Lowest level of a dodecomino with repulsive, hard and free walls

· · A B
C D E F
G H I ·
J K L ·

In the union of these 12 unit squares, a particle has the energy ∫|∇ψ|² + ∮αψ², so that ∂ψ/∂n + αψ = 0 on the boundary. Here α = 0 (free, or Neumann) along the left of A; α = ∞ (hard, ψ = 0) along the bottom of JKL, the top of CD and the right of BF; and α = 3 on every other wall. Bound the lowest eigenvalue λ, in the continuum. Then bound the probabilities of some well-occupied squares.

Bounds, including those on probabilities, are rounded outwards (lower ones down, upper ones up). Gaps and the probabilities' ranges come from the printed bounds.

Along a straight run of squares, the energy per unit probability is at least the lowest level of an interval with the same length and end coefficients.

direction | runs | length | α at the ends | level ≥
along x | AB | 2 | 0, ∞ | 0.616
along x | CDEF | 4 | 3, ∞ | 0.527
along x | GHI, JKL | 3 | 3, 3 | 0.741
along y | AEIL | 4 | 3, ∞ | 0.527
along y | BF | 2 | 3, 3 | 1.421
along y | CGJ, DHK | 3 | ∞, ∞ | 1.096

No square's two runs are cheaper than E's, so slicing gives λ ≥ 1.054.

From above, try a piecewise bilinear ψ with these corner values:

 ·  ·  1  1  0
 0  0  0  6  0
 5 16 17  5  0
 5 16 16  5  ·
 0  0  0  0  ·

Summed over A to L, ∫|∇ψ|² = (114 + 136 + 964 + 1636 + 762 + 184 + 726 + 4 + 796 + 964 + 1536 + 964)/6 = 4393/3 and ∫ψ² = (192 + 172 + 1444 + 3268 + 2064 + 364 + 4332 + 9508 + 4558 + 1444 + 3072 + 1444)/36 = 15931/18. The integral of ψ² is 254/3 where α = 3. So λ ≤ 30930/15931 ≤ 1.942.

Hersch's method gives each shared edge its own number p, and adds p∫ψ² over that edge to the energy on one side and −p∫ψ² on the other, which changes nothing in total. Each square then separates into intervals with these Robin coefficients at their ends (α at walls), and λ is at least the lowest square's level. The table gives each interval's two coefficients and its ground state, with rounded constants and coordinates measured within the square, and adds up the exact levels, each rounded down.

square | x ends: ground state | y ends: ground state | level ≥
A | (0, 0.68): cos(0.742x) | (−0.23, 3): sin(1.02(1−y) + 0.33) | 0.550 + 1.042 = 1.592
B | (−0.68, ∞): sin(0.949(1−x)) | (−0.41, 3): sin(0.844(1−y) + 0.27) | 0.900 + 0.713 = 1.613
C | (3, −0.53): sin(0.690x + 0.23) | (−0.59, ∞): sin(1.06(1−y)) | 0.475 + 1.133 = 1.608
D | (0.53, −0.47): sinh(0.431x + 1.1) | (−0.32, ∞): sin(1.34(1−y)) | −0.186 + 1.783 = 1.597
E | (0.47, 1.13): cos(1.16x − 0.39) | (0.04, 0.23): cos(0.506y − 0.079) | 1.341 + 0.255 = 1.596
F | (−1.13, ∞): sinh(0.633(1−x)) | (3, 0.41): sin(1.41y + 0.44) | −0.401 + 1.996 = 1.595
G | (3, −0.53): sin(0.690x + 0.23) | (0.65, 0.59): cos(1.06y − 0.55) | 0.475 + 1.121 = 1.596
H | (0.53, 0.22): cos(0.829x − 0.57) | (0.7, 0.32): cos(0.955y − 0.63) | 0.686 + 0.912 = 1.598
I | (−0.22, 3): sin(1.03(1−x) + 0.33) | (0.73, −0.04): cos(0.730y − 0.79) | 1.060 + 0.533 = 1.593
J | (3, −0.46): sin(0.785x + 0.26) | (∞, −0.65): sin(0.990y) | 0.615 + 0.979 = 1.594
K | (0.46, 0.34): cos(0.864x − 0.49) | (∞, −0.7): sin(0.921y) | 0.746 + 0.847 = 1.593
L | (−0.34, 3): sin(0.919(1−x) + 0.30) | (∞, −0.73): sin(0.876y) | 0.844 + 0.767 = 1.611

Hence λ ≥ 1.592, set by A. Subdividing tightens this. Each row below uses the optimal p on its grid for the lower bound, and Rayleigh–Ritz with piecewise biquadratic functions for the upper one. Graded parts grow as 1:3:5:… from both ends.

parts per side | numbers p | functions | lower | upper | gap/upper | time
1 | 16 | 48 | 1.598 | 1.747 | 8.5% | 5 ms
2 equal | 80 | 194 | 1.643 | 1.732 | 5.1% | 10 ms
4 graded | 352 | 774 | 1.679 | 1.718 | 2.3% | 30 ms
8 graded | 1472 | 3086 | 1.696 | 1.713 | 0.99% | 0.1 s
16 graded | 6016 | 12318 | 1.7038 | 1.7102 | 0.37% | 0.5 s

Add a potential ±v where the ground state has probability P. As a trial state it gives λ(±v) ≤ λ ± vP, so with λ ≤ 1.7102, Hersch's lower bounds on λ(+v) and λ(−v) confine P.

place | v | λ(+v) ≥ | λ(−v) ≥ | proved range of P | best trial state
H | 0.5 | 1.8281 | 1.5616 | 23.5% to 29.8% | 27.0%
I | 0.5 | 1.7716 | 1.6213 | 12.2% to 17.8% | 15.0%
E | 0.5 | 1.7537 | 1.6367 | 8.7% to 14.7% | 11.2%
G | 0.5 | 1.7512 | 1.6415 | 8.2% to 13.8% | 11.1%